# Onsager's bound, improved by the squares of the random-phase approximation: 4 electrons in 6 orbitals of Be₅ as a trigonal bipyramid with edges of 2.05 Å

Be₅, as a trigonal bipyramid (apexes last) with edges of 2.05 Å. We keep 4 electrons in 6 localized RHF/6-31G orbitals, and freeze the other 16. Filled in the mean field: 1 = sp(Be1) + sp(Be2) + sp(Be3) + s(Be4), 2 = sp(Be1) + sp(Be2) + sp(Be3) + s(Be5). Empty: 3 = pz(Be4), 4 = px(Be5), 5 = pz(Be5), 6 = py(Be5). The exchange integrals (pq|pq) listed below are rounded up, to keep the repulsion positive.

H = Σ h_pq E_pq + ½ Σ (pq|rs) (E_pq E_rs − δ_qr E_ps), where E_pq = a†_p↑ a_q↑ + a†_p↓ a_q↓. It is defined by these rounded integrals, in units of 10 millihartree, with h_pq = h_qp and (pq|rs) = (qp|rs) = (rs|pq). Any others are zero.
h11 = −100, h22 = −100, h33 = −69, h44 = −69, h55 = −69, h66 = −62, h12 = 9, h16 = 4, h26 = −6, h35 = 5
(11|11) = 29, (11|22) = 19, (11|33) = 31, (11|44) = 17, (11|55) = 17, (11|66) = 19, (22|22) = 29, (22|33) = 17, (22|44) = 31, (22|55) = 31, (22|66) = 30, (33|33) = 37, (33|44) = 15, (33|55) = 16, (33|66) = 18, (44|44) = 37, (44|55) = 33, (44|66) = 33, (55|55) = 37, (55|66) = 33, (66|66) = 37
(12|12) = 2, (13|13) = 5, (15|15) = 1, (16|16) = 3, (23|23) = 1, (24|24) = 5, (25|25) = 5, (26|26) = 4, (36|36) = 1, (45|45) = 2, (46|46) = 2, (56|56) = 2
(11|12) = −2, (11|16) = 2, (11|26) = 2, (22|12) = −2, (22|16) = −4, (22|26) = 2, (33|12) = −2, (33|16) = 3, (33|26) = 2, (44|12) = −2, (44|16) = −5, (44|26) = 1, (55|12) = −2, (55|16) = −5, (55|26) = 1, (66|12) = −3, (66|16) = −5, (66|26) = 2
(12|26) = −1, (13|15) = −1, (13|36) = 1, (23|25) = −1

Proved bounds are rounded outwards, the gaps between them come from the printed numbers, and a number after “at most” is rounded up. Means, estimates and other approximate numbers below are rounded one at a time, so a list of them can miss its exact total in the last digit, and one that shows as zero may just be small. The bounds and gains that are used to compare choices come from unrounded coefficients, so a proof with rounded ones can differ from them. Choices that are combined are tuned again together, so their gains do not simply add.

The aim is to bound the lowest energy E of 4 electrons from below, by writing H as nonnegative operators plus a one-electron operator. Write E12 for E_pq with p = 1 and q = 2, n1 = E11, T12 = E12 + E21 and |A|² = A†A.

## The repulsion as a sum of squares

Measure the densities from their mean-field values: δn1 = n1 − 2, δn2 = n2 − 2, δn3 = n3, δn4 = n4, δn5 = n5 and δn6 = n6. Let X_pq be δn_p for p = q and T_pq for p < q, and W = ½ Σ (pq|rs) X_pq X_rs, summed over p ≤ q and r ≤ s. Then H − W = Σ h_pq E_pq + J − S. Here J is the mean field's Hartree potential less its Hartree energy, and S = ½ Σ (pr|rq) E_pq is the self-interaction:
J = −192 + 96 n1 + 96 n2 + 96 n3 + 96 n4 + 96 n5 + 98 n6 − 8 T12 − 4 T16 + 8 T26
S = 20 n1 + 23 n2 + 22 n3 + 23 n4 + 23.5 n5 + 24.5 n6 − 2 T12 − 1.5 T16 + 2 T26 − T35

Completing the square in each X in turn (a Cholesky factorization) writes W as a sum of squares of Hermitian operators, whose weights are all positive: δn1 15, δn2 8.3, δn3 1.6, δn4 1.5, δn5 0.83, δn6 2.7, T12 0.83, T13 2.5, T15 0.40, T16 0.45, T23 0.50, T24 2.5, T25 2.0, T26 0.83, T36 0.38, T45 1.0, T46 1.0, T56 1.0. Dropping W, as Onsager did, leaves
H ≥ −192 − 24 n1 − 27 n2 + 5 n3 + 4 n4 + 3.5 n5 + 11.5 n6 + 3 T12 + 1.5 T16 + 6 T35
A one-electron operator is least when the lowest eigenvectors of its matrix are filled with two electrons each. Its eigenvalues, rounded down, are −28.87, −22.2, −1.8, 4, 10.29 and 11.56, so E ≥ −192 − 2·28.87 − 2·22.2 = −294.14. Here and below, weights and slacks are shown rounded, but the weights' signs and the bounds on the eigenvalues were checked in exact arithmetic.

## A trial state

H is small enough to diagonalize numerically, so we use the ground state and its energy to choose a short trial state, allowing up to seven configurations and 26 determinants in all. For an upper bound, mix these configurations, where |02↑0↓0⟩ means a†_2↑ a†_2↓ a†_3↑ a†_5↓ acting on the vacuum, and so on:
φ1 = |220000⟩
φ2 = |022000⟩
φ3 = |200020⟩
φ4 = |200200⟩
φ5 = |200002⟩
φ6 = |020002⟩
φ7 = |02↑0↓0⟩ − |02↓0↑0⟩
The determinant |220000⟩ has the energy −2·100 − 2·100 + 29 + 29 + 4·19 − 2·2 = −270. By the Slater–Condon rules, the lower triangle of ⟨φi|H + 270|φj⟩ is
φ1: 0
φ2: 5, 64
φ3: 5, 0, 64
φ4: 5, 0, 2, 66
φ5: 4, 0, 2, 2, 82
φ6: 3, 1, 0, 0, 2, 124
φ7: −2, 12, 0, 0, 0, 0, 134
Take ψ = 50 φ1 − 4 φ2 − 4 φ3 − 4 φ4 − 2 φ5 − φ6 + φ7. Then ⟨ψ|H + 270|ψ⟩ = −3562 and ⟨ψ|ψ⟩ = 2555, so E ≤ −270 − 3562/2555 ≤ −271.39.

## Where the slack is

Dropping W treats every X as if it could stay at zero. But in |220000⟩ a transition density T_ia, from an orbital i to an emptier orbital a, has ⟨T_ia²⟩ = n_i − n_a, so the loss should be near ½ Σ (n_i − n_a)(ia|ia) = 5 + 1 + 3 + 1 + 5 + 5 + 4 = 24. The bounds are in fact about 22.75 apart, of which ⟨W⟩ in ψ is 21.32, and 1.43 is the one-electron operator's mean in ψ above its minimum.

## Squares that nearly vanish on the ground state

The de-excitation E_ia gives zero on the mean-field state, so a square built around it wastes little. With a little T_ia added, w E_ia + c T_ia = (w + c) E_ia + c E_ai has the form of an annihilation operator of the random-phase approximation. For any C = Σ c_pq X_pq and w > 0,
|w E_ia + C|²/w = w E_ai E_ia + ½ (T_ia C + C T_ia) + C²/w + ½ [E_ai − E_ia, C].
The two middle terms come out of W. The commutator is a one-electron operator, by [E_pq, E_rs] = δ_qr E_ps − δ_ps E_rq. The first term has to be paid for by the gap between the two orbitals' levels, which are the coefficients of n_i and n_a in the bound on H above. The operator E_ai E_ia is at most 2, and vanishes if a is empty or i is full, so for any split w = u + v with u, v ≥ 0,
2u (2 − n_i) + 2v n_a − w E_ai E_ia ≥ 0.
Subtracting this from H raises level i by 2u and lowers level a by 2v. For an estimate take C = c T_ia alone. It uses up the term ½ K T_ia² of W, where K = (ia|ia), when c + c²/w = K/2, and its commutator c (n_a − n_i) then gains c for each electron that i has more than a. The levels meet when 2w + 2c reaches their gap Δ, which gives c = KΔ/(2K + 2Δ).

| excitation i → a | K | Δ | c | w | estimated gain |
| --- | --- | --- | --- | --- | --- |
| 1 → 3 | 5 | 29 | 2.13 | 12.4 | 4.3 |
| 1 → 5 | 1 | 27.5 | 0.5 | 13.3 | 1.0 |
| 1 → 6 | 3 | 35.5 | 1.4 | 16.4 | 2.8 |
| 2 → 3 | 1 | 32 | 0.5 | 15.5 | 1.0 |
| 2 → 4 | 5 | 31 | 2.153 | 13.3 | 4.3 |
| 2 → 5 | 5 | 30.5 | 2.15 | 13.1 | 4.3 |
| 2 → 6 | 4 | 38.5 | 1.81 | 17.4 | 3.6 |

Excitations that share an orbital have to share its distance from the Fermi level, so begin with the best set that share none, leaving out any that gains under a tenth as much as the largest. That is 1 → 3 and 2 → 4, for an estimated gain of 8.6. Once T_ia² is used up, W can stay positive only if its other terms with T_ia go too. So each further X_pq enters C with about (ia|pq)/(1 + 2c/w), less whatever any other squares already take of that coupling. Since all the levels have to fit around one Fermi level, we take w and its split into u and v from a numerical optimization of every coefficient, and then tune them to suit this rule for C.

For 1 → 3 take u = 0 and v = 10:
20 n3 − 10 E31E13 ≥ 0
|10 E13 + C13|²/10 ≥ 0, with C13 = 2.07 T13 − 0.7 T15 + 0.7 T36
½ [E31 − E13, C13] = −2.07 n1 + 2.07 n3 − 0.35 T16 − 0.35 T35

For 2 → 4 take u = 1.5 and v = 10:
6 − 3 n2 + 20 n4 − 11.5 E42E24 ≥ 0
|11.5 E24 + C24|²/11.5 ≥ 0, with C24 = 2.11 T24
½ [E42 − E24, C24] = −2.11 n2 + 2.11 n4

Subtract all these nonnegative operators from H. An exact Cholesky factorization confirms that what remains of W is still a sum of squares. Its terms in the T_ia² are roughly
0.0015 T13² + 0.45 T15² + 1.5 T16² + 0.50 T23² + 0.0029 T24² + 2.5 T25² + 2.0 T26²
Dropping it leaves
H ≥ −198 − 21.93 n1 − 21.89 n2 − 17.07 n3 − 18.11 n4 + 3.5 n5 + 11.5 n6 + 3 T12 + 1.85 T16 + 6.35 T35
Its eigenvalues, rounded down, are −24.96, −18.97, −18.88, −18.11, 5.3 and 11.6, so E ≥ −198 − 2·24.96 − 2·18.97 = −285.86.

The lower bound is at most 14.47 below the upper bound. Evaluating each nonnegative part in ψ shows where that slack lies.

| part | slack |
| --- | --- |
| the bound on E31E13 | 0.13 |
| the square for 1 → 3 | 0.29 |
| the bound on E42E24 | 0.19 |
| the square for 2 → 4 | 0.18 |
| what remains of W | 12.91 |
| the one-electron part | 0.76 |
| rounding of the total and of the rows above | 0.01 |

## What to add next

- A square for another excitation takes its exchange integral out of W, but competes for the same gaps.
- The bound on E_ai E_ia is loose when both electrons have moved from i to a. Squares of pair operators can put that slack to use. A plain square leaves a loss of K − 2c = K²/(K + Δ), which is roughly twice the pair's true correlation energy, so they should win back about half of that.
- Any sum q of the δn is an integer, so q(q + 1) ≥ 0 and q(q − 1) ≥ 0. Subtracting a multiple of the first spends some of W to lower those orbitals' levels, and of the second to raise them, which can leave more room for u and v.
- A leftover term in T_ia lets the one-electron part mix i and a without paying any repulsion. Centring the squares on another density adds that density's potential, which can cancel the term.

With every coefficient optimized numerically, the inequalities used so far would give about −285.81. The table has a selection of candidates. The last column is how much each candidate would add to that, optimized in the same way (computed, not proved).

| candidate | evidence | gain |
| --- | --- | --- |
| a square for 1 → 5 | what remains of W's T15² term is 0.9 in ψ, and level 5 is now 25.4 above level 1 | 0.80 |
| a square for 1 → 6 | what remains of W's T16² term is 2.9 in ψ, and level 6 is now 33.4 above level 1 | 2.73 |
| a square for 2 → 3 | what remains of W's T23² term is 1.0 in ψ, and level 3 is now 4.8 above level 2 | 0.69 |
| a square for 2 → 5 | what remains of W's T25² term is 4.2 in ψ, and level 5 is now 25.4 above level 2 | 3.72 |
| a square for 2 → 6 | what remains of W's T26² term is 3.6 in ψ, and level 6 is now 33.4 above level 2 | 2.90 |
| pair squares for 1 → 3 | ½ K²/(K + Δ) ≈ 0.37 | 0.33 |
| pair squares for 2 → 4 | ½ K²/(K + Δ) ≈ 0.35 | 0.32 |
| a downward shift of levels 2 and 4 | now at −21.9 and −18.1 | 0.00 |
| an upward shift of levels 2 and 4 | now at −21.9 and −18.1 | 0.00 |
| new centres | T16 has the coefficient 1.9, and level 6 is now 33.4 above level 1 | 0.06 |

Go through the best candidates in order of gain, keeping each that still adds enough to those already kept, up to three now and two more in a second and last round. What counts as enough is set afresh in each round, from its best gain and the distance to the upper bound. Take a square for 2 → 5, a square for 2 → 6 and a square for 1 → 6, for a bound of about −276.32.

After that the others would add: a square for 1 → 5, 0.51; a square for 2 → 3, 0.53; pair squares for 1 → 3, 0.40; pair squares for 2 → 4, 0.34; a downward shift of levels 2 and 4, 0.01; an upward shift of levels 2 and 4, 0.00; new centres, 0.06.

Take a square for 2 → 3 and a square for 1 → 5 as well, for a bound of about −275.29.

## The improved proof

Start again from Onsager's form of H, with new weights and with operators D in place of the C. The weights are found as before, and the D follow the same rule as the C. With that rule and the rounding, the proof can fall short of the optimized bound.

For 1 → 3 take u = 0 and v = 5.8:
11.6 n3 − 5.8 E31E13 ≥ 0
|5.8 E13 + D13|²/5.8 ≥ 0, with D13 = 1.88 T13 − 0.52 T15 + 0.6 T36
½ [E31 − E13, D13] = −1.88 n1 + 1.88 n3 − 0.3 T16 − 0.26 T35

For 2 → 4 take u = 0 and v = 9.8:
19.6 n4 − 9.8 E42E24 ≥ 0
|9.8 E24 + D24|²/9.8 ≥ 0, with D24 = 2.06 T24
½ [E42 − E24, D24] = −2.06 n2 + 2.06 n4

For 2 → 5 take u = 0 and v = 5.4:
10.8 n5 − 5.4 E52E25 ≥ 0
|5.4 E25 + D25|²/5.4 ≥ 0, with D25 = 1.85 T25 − 0.5 T23
½ [E52 − E25, D25] = −1.85 n2 + 1.85 n5 − 0.25 T35

For 2 → 6 take u = 0 and v = 7.9:
15.8 n6 − 7.9 E62E26 ≥ 0
|7.9 E26 + D26|²/7.9 ≥ 0, with D26 = 1.65 T26 + 1.4 δn1 + 1.4 δn2 + 1.4 δn3 + 0.7 δn4 + 0.7 δn5 + 1.4 δn6 − 0.7 T12
½ [E62 − E26, D26] = −1.65 n2 + 1.65 n6 − 0.35 T16

For 1 → 6 take u = 0 and v = 4.7:
9.4 n6 − 4.7 E61E16 ≥ 0
|4.7 E16 + D16|²/4.7 ≥ 0, with D16 = 1.19 T16 + 1.3 δn1 − 2.7 δn2 + 2 δn3 − 3.3 δn4 − 3.3 δn5 − 3.3 δn6
½ [E61 − E16, D16] = −1.19 n1 + 1.19 n6 + 2.3 T16

For 2 → 3 take u = 0 and v = 1:
2 n3 − E32E23 ≥ 0
|E23 + D23|²/1 ≥ 0, with D23 = 0.33 T23 − 0.09 T25
½ [E32 − E23, D23] = −0.33 n2 + 0.33 n3 − 0.045 T35

For 1 → 5 take u = 0 and v = 1:
2 n5 − E51E15 ≥ 0
|E15 + D15|²/1 ≥ 0, with D15 = 0.33 T15 − 0.09 T13 + 0.1 T36
½ [E51 − E15, D15] = −0.33 n1 + 0.33 n5 − 0.045 T35

Subtract all these nonnegative operators from H. An exact Cholesky factorization confirms that what remains of W is still a sum of squares. Its terms in the T_ia² are roughly
0.0025 T13² + 0.014 T15² + 0.0087 T16² + 0.015 T23² + 0.0070 T24² + 0.0081 T25² + 0.0054 T26²
Dropping it leaves
H ≥ −192 − 20.6 n1 − 21.11 n2 − 10.81 n3 − 17.66 n4 − 11.48 n5 − 16.54 n6 + 3 T12 − 0.15 T16 + 6.6 T35
Its eigenvalues, rounded down, are −23.87, −17.86, −17.76, −17.66, −16.53 and −4.54, so E ≥ −192 − 2·23.87 − 2·17.86 = −275.46.

The lower bound is at most 4.07 below the upper bound. Evaluating each nonnegative part in ψ shows where that slack lies.

| part | slack |
| --- | --- |
| the bound on E31E13 | 0.08 |
| the square for 1 → 3 | 0.60 |
| the bound on E42E24 | 0.12 |
| the square for 2 → 4 | 0.25 |
| the bound on E52E25 | 0.08 |
| the square for 2 → 5 | 0.68 |
| the bound on E62E26 | 0.04 |
| the square for 2 → 6 | 0.41 |
| the bound on E61E16 | 0.03 |
| the square for 1 → 6 | 0.50 |
| the bound on E32E23 | 0.03 |
| the square for 2 → 3 | 0.23 |
| the bound on E51E15 | 0.03 |
| the square for 1 → 5 | 0.22 |
| what remains of W | 0.46 |
| the one-electron part | 0.32 |
| rounding of the total and of the rows above | −0.01 |

## Result

So −275.46 ≤ E ≤ −271.39 is proved for this Hamiltonian. The window is 4.07 wide (about 41 millihartree), against the 1.39 by which the upper bound lies below the mean-field determinant. Diagonalizing in floating point gives E ≈ −271.54, which isn't part of the proof.

# The same method for 7 electrons in 6 orbitals of CH₂=N···H···H with H1 1.03 Å from N and 2.07 Å from H6

The reacting complex CH₂=N···H···H, with H1 1.03 Å from N and 2.07 Å from H6, in a straight line. Bond lengths in Å: N–C 1.25. We keep 7 electrons in 6 localized ROHF/cc-pVDZ orbitals of the doublet, and freeze the other 10. Filled in the mean field: 1 = sp(N), 2 = σ(H1–N), 3 = π(N–C). Half filled: 4 = s(H6). Empty: 5 = π*(N–C), 6 = σ*(H1–N). The exchange integrals (pq|pq) listed below are rounded up, to keep the repulsion positive.

H = Σ h_pq E_pq + ½ Σ (pq|rs) (E_pq E_rs − δ_qr E_ps), where E_pq = a†_p↑ a_q↑ + a†_p↓ a_q↓. It is defined by these rounded integrals, in units of 10 millihartree, with h_pq = h_qp and (pq|rs) = (qp|rs) = (rs|pq). Any others are zero.
h11 = −336, h22 = −363, h33 = −289, h44 = −159, h55 = −253, h66 = −260, h12 = −18, h14 = −3, h16 = 5, h24 = 10, h26 = 44, h35 = −59, h46 = −16
(11|11) = 75, (11|22) = 52, (11|33) = 48, (11|44) = 16, (11|55) = 48, (11|66) = 50, (22|22) = 76, (22|33) = 44, (22|44) = 22, (22|55) = 44, (22|66) = 68, (33|33) = 50, (33|44) = 16, (33|55) = 50, (33|66) = 42, (44|44) = 62, (44|55) = 15, (44|66) = 24, (55|55) = 54, (55|66) = 41, (66|66) = 66
(12|12) = 4, (13|13) = 4, (14|14) = 1, (15|15) = 5, (16|16) = 4, (23|23) = 3, (24|24) = 1, (25|25) = 3, (26|26) = 17, (35|35) = 16, (36|36) = 2, (46|46) = 2, (56|56) = 2
(11|12) = 3, (11|14) = 1, (11|24) = −3, (11|26) = −14, (11|35) = 16, (11|46) = 3, (22|12) = 3, (22|16) = −4, (22|24) = −3, (22|26) = −5, (22|35) = 14, (22|46) = 3, (33|14) = 1, (33|16) = 1, (33|24) = −2, (33|26) = −10, (33|35) = 4, (33|46) = 2, (44|14) = −1, (44|16) = −1, (44|24) = 2, (44|26) = 4, (44|35) = 2, (44|46) = −5, (55|12) = 1, (55|14) = 1, (55|24) = −2, (55|26) = −10, (55|35) = 2, (55|46) = 2, (66|12) = 2, (66|16) = −3, (66|24) = −2, (66|26) = −2, (66|35) = 13, (66|46) = 3
(12|16) = −3, (12|26) = −2, (12|35) = 2, (13|15) = 3, (13|23) = 1, (13|25) = 1, (13|36) = −1, (13|56) = −1, (14|26) = −1, (15|23) = 1, (15|25) = 2, (15|36) = −1, (15|56) = −1, (16|26) = −1, (16|35) = −1, (23|25) = 2, (23|36) = −1, (23|56) = −2, (24|26) = 1, (24|35) = −1, (25|36) = −1, (25|56) = −2, (26|35) = −5, (26|46) = −1, (35|46) = 1, (36|56) = 1

The aim is to bound the lowest energy E of 7 electrons from below, by writing H as nonnegative operators plus a one-electron operator.

## The repulsion as a sum of squares

Measure the densities from their mean-field values: δn1 = n1 − 2, δn2 = n2 − 2, δn3 = n3 − 2, δn4 = n4 − 1, δn5 = n5 and δn6 = n6. Then H − W = Σ h_pq E_pq + J − S.
J = −1117 + 366 n1 + 366 n2 + 300 n3 + 170 n4 + 299 n5 + 344 n6 + 12 T12 + 3 T14 − 7 T16 − 14 T24 − 54 T26 + 70 T35 + 11 T46
S = 46.5 n1 + 52 n2 + 37.5 n3 + 33 n4 + 40 n5 + 46.5 n6 + 4 T12 − 3.5 T16 − T24 − 6.5 T26 + 6 T35 − 0.5 T46

Completing the square in each X in turn (a Cholesky factorization) writes W as a sum of squares of Hermitian operators, whose weights are all positive: δn1 38, δn2 20, δn3 8.2, δn4 28, δn5 2.0, δn6 2.1, T12 1.6, T13 2.0, T14 0.47, T15 1.4, T16 0.67, T23 1.4, T24 0.30, T25 0.60, T26 4.1, T35 3.6, T36 0.75, T46 0.40, T56 0.16. Dropping W, as Onsager did, leaves
H ≥ −1117 − 16.5 n1 − 49 n2 − 26.5 n3 − 22 n4 + 6 n5 + 37.5 n6 − 10 T12 + 1.5 T16 − 3 T24 − 3.5 T26 + 5 T35 − 4.5 T46
Its eigenvalues, rounded down, are −52.24, −27.26, −22.14, −13.66, 6.75 and 38.02, so E ≥ −1117 − 2·52.24 − 2·27.26 − 2·22.14 − 13.66 = −1333.94.

## A trial state

H is small enough to diagonalize numerically, so we use the ground state and its energy to choose a short trial state, allowing up to seven configurations and 26 determinants in all. For an upper bound, mix these configurations, where |22↑↑↓0⟩ means a†_1↑ a†_1↓ a†_2↑ a†_2↓ a†_3↑ a†_4↑ a†_5↓ acting on the vacuum, and so on:
φ1 = |222↑00⟩
φ2 = |220↑20⟩
φ3 = |202↑02⟩
φ4 = |2↑↑↑↓↓⟩ − 2|2↑↓↑↑↓⟩ + |2↑↓↑↓↑⟩ + |2↓↑↑↑↓⟩ − 2|2↓↑↑↓↑⟩ + |2↓↓↑↑↑⟩
φ5 = |022↑20⟩
φ6 = |22↑↑↓0⟩ − |22↓↑↑0⟩
φ7 = |200↑22⟩
The determinant |222↑00⟩ has the energy −2·336 − 2·363 − 2·289 − 159 + 75 + 76 + 50 + 4·52 + 4·48 + 2·16 + 4·44 + 2·22 + 2·16 − 2·4 − 2·4 − 1 − 2·3 − 1 = −1274. By the Slater–Condon rules, the lower triangle of ⟨φi|H + 1274|φj⟩ is
φ1: 0
φ2: 16, 72
φ3: 17, 0, 185
φ4: −30, −18, −18, 1698
φ5: 5, 4, 0, 0, 98
φ6: −4, 0, 0, 6, 6, 100
φ7: 0, 17, 16, −30, 0, 0, 253
Take ψ = 200 φ1 − 41 φ2 − 18 φ3 + 3 φ4 − 9 φ5 + 8 φ6 + 4 φ7. Then ⟨ψ|H + 1274|ψ⟩ = −236812 and ⟨ψ|ψ⟩ = 42338, so E ≤ −1274 − 236812/42338 ≤ −1279.59.

## Where the slack is

Dropping W treats every X as if it could stay at zero. But in |222↑00⟩ a transition density T_ia, from an orbital i to an emptier orbital a, has ⟨T_ia²⟩ = n_i − n_a, so the loss should be near ½ Σ (n_i − n_a)(ia|ia) = 0.5·1 + 5 + 4 + 0.5·1 + 3 + 17 + 16 + 2 + 0.5·2 = 49. The bounds are in fact about 54.35 apart, of which ⟨W⟩ in ψ is 39.50, and 14.85 is the one-electron operator's mean in ψ above its minimum.

## Squares that nearly vanish on the ground state

| excitation i → a | K | Δ | c | w | estimated gain |
| --- | --- | --- | --- | --- | --- |
| 1 → 4 | 1 | −5.5 | none | none | none |
| 1 → 5 | 5 | 22.5 | 2.05 | 9.2 | 4.1 |
| 1 → 6 | 4 | 54 | 1.86 | 25.1 | 3.7 |
| 2 → 4 | 1 | 27 | 0.5 | 13.0 | 0.5 |
| 2 → 5 | 3 | 55 | 1.4 | 26.1 | 2.8 |
| 2 → 6 | 17 | 86.5 | 7.104 | 36.1 | 14.2 |
| 3 → 5 | 16 | 32.5 | 5.36 | 10.9 | 10.7 |
| 3 → 6 | 2 | 64 | 0.97 | 31.0 | 1.9 |
| 4 → 6 | 2 | 59.5 | 1.0 | 28.8 | 1.0 |

Excitations that share an orbital have to share its distance from the Fermi level, so begin with the best set that share none, leaving out any that gains under a tenth as much as the largest. That is 2 → 6 and 3 → 5, for an estimated gain of 24.9. Once T_ia² is used up, W can stay positive only if its other terms with T_ia go too. So each further X_pq enters C with about (ia|pq)/(1 + 2c/w), less whatever any other squares already take of that coupling.

For 2 → 6 take u = 0 and v = 14:
28 n6 − 14 E62E26 ≥ 0
|14 E26 + C26|²/14 ≥ 0, with C26 = 5.9 T26 − 6.8 δn1 − 2 δn2 − 5.3 δn3 + 2.3 δn4 − 5.4 δn5 − 0.4 δn6 − T12 − 0.5 T14 − 0.6 T16 + 0.5 T24 − 1.74 T35 − 0.5 T46
½ [E62 − E26, C26] = −5.9 n2 + 5.9 n6 + 0.3 T12 − 0.5 T16 + 0.25 T24 − 0.8 T26 + 0.25 T46

For 3 → 5 take u = 2.3 and v = 3.4:
9.2 − 4.6 n3 + 6.8 n5 − 5.7 E53E35 ≥ 0
|5.7 E35 + C35|²/5.7 ≥ 0, with C35 = 4.36 T35 + 5.6 δn1 + 5.3 δn2 + 1.1 δn3 + δn4 + 0.3 δn5 + 5.1 δn6 + 0.7 T12 − 0.1 T14 − 0.5 T16 − 0.3 T24 − 0.71 T26 + 0.3 T46
½ [E53 − E35, C35] = −4.36 n3 + 4.36 n5 + 0.4 T35

Subtract all these nonnegative operators from H. An exact Cholesky factorization confirms that what remains of W is still a sum of squares. Its terms in the T_ia² are roughly
0.48 T14² + 2.5 T15² + 1.9 T16² + 0.47 T24² + 1.5 T25² + 0.025 T26² + 0.089 T35² + 1.0 T36² + 0.97 T46²
Dropping it leaves
H ≥ −1126.2 − 16.5 n1 − 43.1 n2 − 17.54 n3 − 22 n4 − 5.16 n5 + 3.6 n6 − 10.3 T12 + 2 T16 − 3.25 T24 − 2.7 T26 + 4.6 T35 − 4.75 T46
Its eigenvalues, rounded down, are −47.13, −22.63, −19.07, −13.11, −3.64 and 4.85, so E ≥ −1126.2 − 2·47.13 − 2·22.63 − 2·19.07 − 13.11 = −1316.97.

The lower bound is at most 37.38 below the upper bound.

| part | slack |
| --- | --- |
| the bound on E62E26 | 0.24 |
| the square for 2 → 6 | 2.49 |
| the bound on E53E35 | 0.49 |
| the square for 3 → 5 | 2.08 |
| what remains of W | 16.14 |
| the one-electron part | 15.93 |
| rounding of the total and of the rows above | 0.01 |

## What to add next

With every coefficient optimized numerically, the inequalities used so far would give about −1316.62. The table has a selection of candidates. Of the other excitations, we try only the five with the largest estimated gains. The last column is how much each candidate would add to that, optimized in the same way (computed, not proved).

| candidate | evidence | gain |
| --- | --- | --- |
| a square for 1 → 5 | what remains of W's T15² term is 4.4 in ψ, and level 5 is now 11.3 above level 1 | 1.72 |
| a square for 1 → 6 | what remains of W's T16² term is 3.8 in ψ, and level 6 is now 20.1 above level 1 | 1.28 |
| a square for 2 → 5 | what remains of W's T25² term is 2.8 in ψ, and level 5 is now 37.9 above level 2 | 2.14 |
| a square for 3 → 6 | what remains of W's T36² term is 1.9 in ψ, and level 6 is now 21.1 above level 3 | 0.68 |
| a square for 4 → 6 | what remains of W's T46² term is 1.0 in ψ, and level 6 is now 25.6 above level 4 | 2.81 |
| pair squares for 2 → 6 | ½ K²/(K + Δ) ≈ 1.40 | 1.47 |
| pair squares for 3 → 5 | ½ K²/(K + Δ) ≈ 2.64 | 1.66 |
| a downward shift of level 1 | now at −16.5 | 6.53 |
| a downward shift of levels 3 and 5 | now at −17.5 and −5.2 | 0.00 |
| an upward shift of levels 3 and 5 | now at −17.5 and −5.2 | 0.00 |
| an upward shift of level 4 | now at −22.0 | 7.64 |
| new centres | T35 has the coefficient 4.6, and level 5 is now 12.4 above level 3 | 13.54 |

Take new centres and a square for 4 → 6, for a bound of about −1300.53. We also tried an upward shift of level 4 and a downward shift of level 1, each on top of the first, but the gains were only 0.67 and 0.60.

After that the others would add: a square for 1 → 5, 2.60; a square for 1 → 6, 2.36; a square for 2 → 5, 1.86; a square for 3 → 6, 1.02; pair squares for 2 → 6, 1.31; pair squares for 3 → 5, 1.47; a downward shift of level 1, 0.37; a downward shift of levels 3 and 5, 0.00; an upward shift of levels 3 and 5, 0.00; an upward shift of level 4, 0.42.

Take a square for 1 → 5 and a square for 1 → 6 as well, for a bound of about −1295.78.

## The improved proof

Start again from Onsager's form of H, with new weights and with operators D in place of the C.

For 2 → 6 take u = 6.4 and v = 8.9:
25.6 − 12.8 n2 + 17.8 n6 − 15.3 E62E26 ≥ 0
|15.3 E26 + D26|²/15.3 ≥ 0, with D26 = 6.01 T26 − 7 δn1 − 2.1 δn2 − 5.4 δn3 + 2.3 δn4 − 5.5 δn5 − 0.4 δn6 − 1.1 T12 − 0.6 T14 − 0.49 T16 + 0.5 T24 − 1.65 T35 − 0.46 T46
½ [E62 − E26, D26] = −6.01 n2 + 6.01 n6 + 0.245 T12 − 0.55 T16 + 0.23 T24 − 0.85 T26 + 0.25 T46

For 3 → 5 take u = 5.6 and v = 3.5:
22.4 − 11.2 n3 + 7 n5 − 9.1 E53E35 ≥ 0
|9.1 E35 + D35|²/9.1 ≥ 0, with D35 = 5.02 T35 + 6.9 δn1 + 6.3 δn2 + 1.3 δn3 + 1.2 δn4 + 0.4 δn5 + 6 δn6 + 0.8 T12 − 0.1 T14 − 0.39 T16 − 0.4 T24 − 0.98 T26 + 0.37 T46
½ [E53 − E35, D35] = −5.02 n3 + 5.02 n5 + 0.45 T35

For 4 → 6 take u = 0 and v = 4.8:
9.6 n6 − 4.8 E64E46 ≥ 0
|4.8 E46 + D46|²/4.8 ≥ 0, with D46 = 0.82 T46 + 1.5 δn1 + 1.8 δn2 + 1.2 δn3 − 3.7 δn4 + 1.2 δn5 + 1.9 δn6 − 0.1 T12 − 0.07 T26 + 0.1 T35
½ [E64 − E46, D46] = −0.82 n4 + 0.82 n6 + 0.035 T24 − 2.8 T46

For 1 → 5 take u = 1.5 and v = 1.6:
6 − 3 n1 + 3.2 n5 − 3.1 E51E15 ≥ 0
|3.1 E15 + D15|²/3.1 ≥ 0, with D15 = 1.63 T15 + 1.5 T13 + 0.5 T23 + T25 − 0.5 T36 − 0.5 T56
½ [E51 − E15, D15] = −1.63 n1 + 1.63 n5 − 0.5 T12 + 0.25 T16 + 0.75 T35

For 1 → 6 take u = 0 and v = 3.7:
7.4 n6 − 3.7 E61E16 ≥ 0
|3.7 E16 + D16|²/3.7 ≥ 0, with D16 = 1.41 T16 + 0.1 δn1 − 2 δn2 + 0.4 δn3 − 0.4 δn4 − 0.2 δn5 − 1.4 δn6 − 1.7 T12 − 0.12 T26 − 0.16 T35
½ [E61 − E16, D16] = −1.41 n1 + 1.41 n6 + 0.06 T12 + 0.75 T16 − 0.85 T26

To recentre, replace each X by X − x in the D and in what remains of W, and each E_ia in its square by E_ia − x_ia/2. These squares stay nonnegative, and the commutators don't change. The x are tuned numerically along with the weights, and x_ia tends to have the opposite sign to the leftover coefficient of T_ia:
−0.14 for δn1, −0.06 for δn2, −0.12 for δn3, 0.14 for δn4, 0.12 for δn5, 0.06 for δn6, 0.16 for T12, −0.66 for T14, −0.06 for T16, 0.48 for T24, −0.06 for T26, −0.1 for T35, 0.36 for T46
The old squares minus the new ones is linear in the X, and joins the one-electron part. It is Σ (pq|rs) x_pq (X_rs − ½ x_rs) + ½ Σ w x_ia (T_ia − ½ x_ia). That comes to
33.02843 − 9.68 n1 − 5.42 n2 − 5.36 n3 + 5.88 n4 − 4.66 n5 − 4.44 n6 + 0.38 T12 − 0.88 T14 − 0.871 T16 + 1.28 T24 + 2.241 T26 − 3.755 T35 + 0.424 T46

Subtract all these nonnegative operators from H. An exact Cholesky factorization confirms that what remains of W is still a sum of squares. Its terms in the T_ia² are roughly
0.48 T14² + 0.013 T15² + 0.020 T16² + 0.47 T24² + 1.2 T25² + 0.019 T26² + 0.024 T35² + 0.92 T36² + 0.011 T46²
Dropping it leaves
H ≥ −1137.97157 − 20.14 n1 − 35.61 n2 − 15.64 n3 − 15.3 n4 − 15.51 n5 − 9.98 n6 − 9.425 T12 − 0.88 T14 + 0.179 T16 − 1.985 T24 + 0.441 T26 + 0.045 T35 − 1.526 T46
Its eigenvalues, rounded down, are −40.27, −15.7, −15.66, −15.54, −15.5 and −9.54, so E ≥ −1137.97157 − 2·40.27 − 2·15.7 − 2·15.66 − 15.54 = −1296.77157.

The lower bound is at most 17.19 below the upper bound.

| part | slack |
| --- | --- |
| the bound on E62E26 | 0.27 |
| the square for 2 → 6 | 2.29 |
| the bound on E53E35 | 0.77 |
| the square for 3 → 5 | 1.07 |
| the bound on E64E46 | 0.13 |
| the square for 4 → 6 | 0.24 |
| the bound on E51E15 | 0.29 |
| the square for 1 → 5 | 2.19 |
| the bound on E61E16 | 0.14 |
| the square for 1 → 6 | 1.18 |
| what remains of W | 7.39 |
| the one-electron part | 1.22 |
| rounding of the total and of the rows above | 0.01 |

## Result

So, rounding outwards, −1296.78 ≤ E ≤ −1279.59 is proved for this Hamiltonian. The window is 17.19 wide (about 172 millihartree), against the 5.59 by which the upper bound lies below the mean-field determinant. Diagonalizing in floating point gives E ≈ −1279.98, which isn't part of the proof.